Interstitial ordering on the stretched diamond lattice, with a hard core, V₃ and V₄

The infinite stretched diamond lattice has sites (0,0,0), (1,1,1), repeated with periods (2,2,0), (2,−2,0) and (2,0,2), with metric R² = x² + y² + 3z². Each site has an occupation n = 0 or 1, and H = Σ V nᵢnⱼ, counting each pair once, with couplings labelled by symmetry class. No two particles may form a pair of class 1 or 2. The particles model guest atoms in the octahedral holes of an anatase framework, ignoring any lower symmetry of the host.

class | R² | example | pairs per site
1 | 5 | (0,0,0) to (1,1,1) | 2
2 | 8 | (0,0,0) to (2,2,0) | 2
3 | 13 | (0,0,0) to (−3,1,1) | 4
4 | 16 | (0,0,0) to (2,0,2), Δz = ±2 | 4

Bound the least energy per site E₀ at each filling θ from 0 to close packing, for (V₃, V₄) = (20, 7), (3, −1) and (−6, 1).

With spatial averages θ = ⟨n⟩ and P = ⟨nᵢnⱼ⟩, the energy per site is E = 4V₃P₃ + 4V₄P₄. An inequality that holds in every state of a small cluster can be averaged over all the cluster's symmetry images. That makes it a linear constraint on these moments in any configuration, periodic or not. Below, a, b, c, … are the values on a cluster's sites, in order, and brackets give the classes of their pairs. Coexisting domains of two structures attain the chord between their points (θ, E). Kanamori's method proves a chord to be E₀ by writing E minus the chord as a sum of nonnegative terms.

For (20, 7), E = 80P₃ + 28P₄. A search of periodic cells suggests these structures, with moments (θ, P₃, P₄):
I: the empty lattice; (0, 0, 0); E = 0
II: particles only where 3x + z ≡ 0 mod 12 (12-site cell); (1/6, 0, 0); E = 0
III: particles only where y ≡ 1 mod 4 (4-site cell); (1/4, 0, 1/8); E = 7/2
IV: particles only where y ≡ 0 mod 3 (6-site cell); (1/3, 1/6, 1/6); E = 18

Chord I–II is exact, as E = 80P₃ + 28P₄ ≥ 0.
On the 6-site cluster a (0,0,0), b (−2,2,0), c (−1,−1,1), d (1,1,1), e (−2,0,2), f (0,2,2) [ab, ac, ad, cd, ce, df, ef excluded; bc, bd, cf, de in class 3; ae, af, be, bf in 4], the integer N = a+b+c+d+e+f has ⟨N⟩ = 6θ and ⟨N²⟩ = 6θ + 8P₃ + 8P₄, so (N−1)(N−2) ≥ 0 gives L₁ = 1 − 6θ + 4P₃ + 4P₄ ≥ 0.
Chord II–III is exact, as E − (42θ − 7) = 7L₁ + 52P₃ ≥ 0.
On the triangle a (2,−2,0), b (0,0,0), c (2,0,2) [ab excluded; ac, bc in 4], (a+b−c)(a+b−c−1) ≥ 0 gives L₂ = θ − 2P₄ ≥ 0.
On a (0,0,0), b (−1,−1,1), c (1,1,1), d (2,0,2), e (0,2,2) [ab, ac, bc, cd, ce, de excluded; bd, be in 3; ad, ae in 4], N = a+b+c+d+e has ⟨N⟩ = 5θ and ⟨N²⟩ = 5θ + 4P₃ + 4P₄, so (N−1)(N−2) ≥ 0 gives L₃ = 1 − 5θ + 2P₃ + 2P₄ ≥ 0.
Chord III–IV is exact, as E − (174θ − 40) = 26L₂ + 40L₃ ≥ 0.
On (0,0,0), (2,2,0), (3,−1,1) [ab excluded; ac, bc in 3], (a+b−c)(a+b−c−1) ≥ 0 gives L₄ = θ − 2P₃ ≥ 0.
Also 1/3 − θ = (1/3)L₂ + (1/3)L₃ + (1/3)L₄, so IV is close-packed.

So at chemical potential μ the ground state has θ = 1/6 for 0 < μ < 42 and θ = 1/4 for 42 < μ < 174. A linear program at fixed θ also bounds E₀, starting from the range that the one-site moment leaves each term alone (Fréchet's inequalities). The table gives its bound at the θ of II, III and IV as larger clusters are admitted, and the worst gap there, relative to |E| = 18 of IV.

θ | 1/6 | 1/4 | 1/3 | gap
each term alone (Fréchet) | 0 | 0 | 0 | 100%
plus L on ≤ 3 sites | 0 | 0 | 0 | 100%
plus L on ≤ 5 sites | 0 | 7/2 | 18 | 0
plus L on ≤ 6 sites | 0 | 7/2 | 18 | 0

For (3, −1), E = 12P₃ − 4P₄. The candidates are:
I: θ = 0, E = 0
III: θ = 1/4, E = −1/2
IV: θ = 1/3, E = 4/3

Chord I–III is exact, as E + 2θ = 2L₂ + 12P₃ ≥ 0.
Chord III–IV is exact, as E − (22θ − 6) = 8L₂ + 6L₃ ≥ 0.
So θ = 1/4 for −2 < μ < 22. At θ = 1/3 the linear program's bound, with Fréchet's inequalities always kept, drops from 4/3 to −4/3 without L₂ and 1/3 without L₃. No other single L matters there.

For (−6, 1), E = −24P₃ + 4P₄. The candidates are:
I: θ = 0, E = 0
V: particles only where 2x − y ≡ 0 mod 5 (10-site cell); (1/5, 1/10, 0); E = −12/5
IV: θ = 1/3, E = −10/3

Chord I–V is exact, as E + 12θ = 12L₄ + 4P₄ ≥ 0.
On a (0,0,0), b (2,2,0), c (1,1,1), d (2,0,2), e (0,2,2) [ab, ac, bc, cd, ce, de excluded; ad, ae, bd, be in 4], N = a+b+c+d+e has ⟨N⟩ = 5θ and ⟨N²⟩ = 5θ + 8P₄, so (N−1)(N−2) ≥ 0 gives L₅ = 1 − 5θ + 4P₄ ≥ 0.
Chord V–IV is exact, as E − (−7θ − 1) = 12L₄ + L₅ ≥ 0.
So θ = 1/5 for −12 < μ < −7. At θ = 1/3 the linear program's bound drops from −10/3 to −22/3 without L₄. No other single L matters there.

The searches whose results were kept took 0.02 s, with candidate clusters and inequalities already listed.